An acceptor in a spherical valence band in an exchange field

The Luttinger parameters are γ₁ = 1 and γ₂ = γ₃ = 0.25. With spin-3/2 matrices J, in effective atomic units, H = 0.8125p² − 0.25(p·J)² − 0.05J_z − 1/r. Enclose E, the lowest level with F_z = L_z + J_z = 1/2 and odd parity, in the 3D continuum.

Bounds are rounded outwards (lower ones down, upper ones up). Gaps and percentages come from the printed numbers.

The bands' inverse masses are 0.5 and 1.5. At p = 0 the states J_z = 3/2, 1/2, −1/2, −3/2 have energies −0.075, −0.025, 0.025 and 0.075, so the lowest edge is E₀ = −0.075. The kinetic energy is ½p·Gp for a 12×12 matrix G, whose symmetric choice has eigenvalues 0 (×4), 1.25 (×6) and 2.25 (×2). The momenta commute, so ½iε_abc J_c can be added to G_ab for free, which makes them 0.5 (×10) and 3.5 (×2).

The kinetic energy is at least 0.25p², and the sector's lowest Coulomb level has n = 2, so E ≥ −1/(2·0.5·2²) − 0.075 ≥ −0.3250. From above, the trial function r e^(−λr) with nℓ, m, spin = 2p, −1, 3/2 has ⟨H⟩ = 0.55λ² − 0.5λ − 0.075, and λ = 0.45 gives E ≤ −0.1886.

To prove E ≥ ε, show that H − ε has no negative eigenvalue. For a share t of the kinetic energy, write H − ε = [t(p² + λ²)/2 − 1/r] + W. The bracket is diagonal in the Sturmians, which are Coulomb functions with the common exponent λ and ⟨1/r⟩ = 1. Its entries are tλn − 1, with n = radial nodes + ℓ + 1, so only the first few are negative. W is a sum of squares ‖Xψ‖². Projecting each Xψ on a few Sturmians can only lower it, and leaves a finite matrix (Bazley–Fox).

Now every square is projected on n ≤ N + 1 and ℓ ≤ max ℓ + 1. The upper bound is Rayleigh–Ritz's on n ≤ N, with its own λ, and both are checked in interval arithmetic.
N | max ℓ | functions | λ | t | lower | upper | gap/binding | seconds, given λ
2 | 1 | 3 | 0.9 | 0.48 | −0.2707 | −0.236 | 0.18 | 0.2
3 | 2 | 6 | 0.85 | 0.498 | −0.2670 | −0.240 | 0.14 | 0.2
4 | 3 | 13 | 0.85 | 0.498 | −0.26609 | −0.2645 | 0.0083 | 0.2
6 | 5 | 31 | 0.85 | 0.498 | −0.265777 | −0.26556 | 0.0011 | 0.2
8 | 6 | 53 | 0.85 | 0.498 | −0.265716 | −0.265668 | 2.5e-4 | 0.2
11 | 7 | 102 | 0.85 | 0.498 | −0.2656936 | −0.2656821 | 6.0e-5 | 0.3
15 | 8 | 162 | 0.85 | 0.498 | −0.2656877 | −0.26568520 | 1.3e-5 | 0.4
21 | 9 | 300 | 0.85 | 0.498 | −0.26568599 | −0.26568547 | 2.7e-6 | 0.7
29 | 11 | 524 | 0.85 | 0.498 | −0.26568561 | −0.26568549 | 6.3e-7 | 2
The binding energy obeys 0.19068549 ≤ E₀ − E ≤ 0.19068561, and relative gaps use its lower end. The earlier lower bound falls short of the best upper one by 31% (heaviest mass).

At N = 15 and ε = −0.2656877, W = ½p·(G − 0.498)p + diag(0.0107852, 0.0607852, 0.1107852, 0.1607852).

Keeping only the lowest angular momenta, at N = 15 and the same λ, with t searched afresh:
max ℓ | its weight in ψ at N = 29 (uncertified) | lower | upper
1 | 0.95280 | −0.2683 | −0.240
3 | 0.04717 | −0.2656899 | −0.265671
5 | 2.7e-5 | −0.2656877 | −0.26568520

The best Ritz function's moments (uncertified), with the first trial's in brackets, are ⟨1/r⟩ ≈ 0.444 (0.225), ⟨r⟩ ≈ 2.89 (5.56), ⟨p²⟩ ≈ 0.837 (0.203), ⟨J_z⟩ ≈ 0.876 (1.50) and ⟨J_z²⟩ ≈ 1.49 (2.25).

Varying the coefficient of −J_z:
coefficient of −J_z | E₀ | binding at least | at most
0 | 0 | 0.23403 | 0.23404
0.025 | −0.0375 | 0.20899 | 0.20900
0.05 | −0.075 | 0.19068 | 0.19069
0.1 | −0.15 | 0.16711 | 0.16713
0.2 | −0.3 | 0.14492 | 0.14494

The sector's lowest level of H + gJ_z is concave in g, and its slope is the mean ⟨J_z⟩. So the chords between lower bounds at ±g and E ≤ −0.26568549 enclose that mean.
g | lower at g | lower at −g | mean ≥ | ≤
0.01 | −0.25732397 | −0.27481551 | 0.836 | 0.914
0.002 | −0.26394813 | −0.26745380 | 0.868 | 0.885
0.0002 | −0.26551047 | −0.26586109 | 0.8751 | 0.8780